Ground state of a quantum graph with one independent loop and seven Dirichlet ends

The wires are AB, BC, BD, BE, CF, DE, FG, FH, HI, IJ, AO, AO, CO, DO, EO, HO, IO of length 1. On each, the Hamiltonian is −d²/dx². At an end marked O, ψ = 0. At the vertices A to J, ψ is continuous and its outgoing slopes add up to zero. Bound the lowest level λ₁.

Bounds are rounded outwards (lower ones down, upper ones up), and the tabulated energies are rounded up. Gaps come from the printed bounds.

The total length is 17, and cutting FG or IJ would isolate a part from O, so rearrangement onto an interval with one free end gives λ₁ ≥ π²/1156 ≥ 0.00853.

The torsion function w solves −w″ = 1. Its vertex values, named after the vertices, obey Σ(own − neighbour's)/ℓ = Σℓ/2, summed over a vertex's wires, of lengths ℓ:

6A − 2B = 3
−A + 4B − C − D − E = 2
−2B + 6C − 2F = 3
−2B + 6D − 2E = 3
−2B − 2D + 6E = 3
−2C + 6F − 2G − 2H = 3
−2F + 2G = 1
−2F + 6H − 2I = 3
−2H + 6I − 2J = 3
−2I + 2J = 1

So (A, B, C, D, E, F, G, H, I, J) = (334, 618, 624, 501, 501, 870, 998, 604, 558, 686)/256.

wire | ℓ | w, with x from the first end | maximum | ∫w | ∫w²
AB | 1 | 167/128 + 103x/64 − x²/2 | 2.414 at B | 1.94271 | 3.87806
BC | 1 | 309/128 + 67x/128 − x²/2 | 2.551 at x = 67/128 | 2.50911 | 6.29709
BD | 1 | 309/128 + 11x/256 − x²/2 | 2.415 at x = 11/256 | 2.26888 | 5.16661
BE | 1 | 309/128 + 11x/256 − x²/2 | 2.415 at x = 11/256 | 2.26888 | 5.16661
CF | 1 | 39/16 + 187x/128 − x²/2 | 3.398 at F | 3.00130 | 9.08615
DE | 1 | 501/256 + x/2 − x²/2 | 2.082 at x = 1/2 | 2.04036 | 4.16448
FG | 1 | 435/128 + x − x²/2 | 3.898 at G | 3.73177 | 13.94834
FH | 1 | 435/128 − 69x/128 − x²/2 | 3.398 at F | 2.96224 | 8.86622
HI | 1 | 151/64 + 41x/128 − x²/2 | 2.411 at x = 41/128 | 2.35286 | 5.54005
IJ | 1 | 279/128 + x − x²/2 | 2.680 at J | 2.51302 | 6.33750
AO | 1 | 167/128 − 103x/128 − x²/2 | 1.305 at A | 0.73568 | 0.68446
AO | 1 | 167/128 − 103x/128 − x²/2 | 1.305 at A | 0.73568 | 0.68446
CO | 1 | 39/16 − 31x/16 − x²/2 | 39/16 at C | 1.30208 | 2.19193
DO | 1 | 501/256 − 373x/256 − x²/2 | 1.957 at D | 1.06185 | 1.44808
EO | 1 | 501/256 − 373x/256 − x²/2 | 1.957 at E | 1.06185 | 1.44808
HO | 1 | 151/64 − 119x/64 − x²/2 | 2.359 at H | 1.26302 | 2.06050
IO | 1 | 279/128 − 215x/128 − x²/2 | 2.180 at I | 1.17318 | 1.77365

For a positive function, the least value of −w″/w is a lower bound (Barta), so λ₁ ≥ 1/max w ≥ 0.2565. As a trial state, w gives λ₁ ≤ ∫w/∫w² ≈ 32.924/78.742, at most 0.4182.

Grounding one more vertex (ψ = 0 there) gives a lowest level of at most λ₂. The new torsion function peaks at 3.765 for A, 62/19 for B, 19/8 for C, 3.663 for D, 3.663 for E, 2 for F, 2.328 for G, 83/34 for H, 10/3 for I and 3.629 for J. With F grounded it has A = 8/7, B = 27/14, C = 8/7, D = 12/7, E = 12/7, G = 1/2, H = 1, I = 3/2, J = 2 and peaks at J, so Barta gives λ₂ ≥ 0.500.

The energy of w is 32.924/78.742 ≈ 0.41813, and its variance is 17/78.742 − 0.41813² ≈ 0.04106. Temple's bound is 0.41813 − 0.04106/(0.5 − 0.41813), which leaves nothing. Each further step solves −v″ = w and replaces w by v. The table gives its energy and variance, and Temple's bound both with λ₂ ≥ 0.5 and with λ₂ ≥ 0.66, which an exact count of levels proves.

step | upper | variance | lower, with 0.5 | with 0.66 | smaller gap/upper | time so far
1 | 0.4182 | 0.04106 | no bound | 0.2483 | 41% | <1 ms
2 | 0.39698 | 0.002443 | 0.3732 | 0.3876 | 2.4% | 2 ms
3 | 0.3923 | 0.00063 | 0.3864 | 0.3899 | 0.61% | 5 ms
4 | 0.390953 | 0.000184 | 0.38926 | 0.39026 | 0.18% | 7 ms

With the bound on λ₂ at 1.69 times the last energy, this converges slowly. On a wire of length ℓ, a solution of energy k² is fixed by its end values, which allows an exact count. The number of levels below k² is Σ⌊kℓ/π⌋ plus the number of negative Gaussian pivots of the vertex matrix with diagonal Σ cot kℓ and off-diagonals −1/sin kℓ.

Here every kℓ is below π, so only the pivots count.

k | pivots, A to J | count
0.6247 | 4.16, 4.84, 3.56, 3.45, 1.77, 3.18, 0.467, 1.43, 2.11, 0.0019 | 0
0.6248 | 4.16, 4.84, 3.56, 3.45, 1.77, 3.18, 0.466, 1.42, 2.11, −0.00033 | 1

The count alone gives 0.39025 ≤ λ₁ ≤ 0.39038. The iteration's best lower bound is sharper, so in all 0.39026 ≤ λ₁ ≤ 0.39038.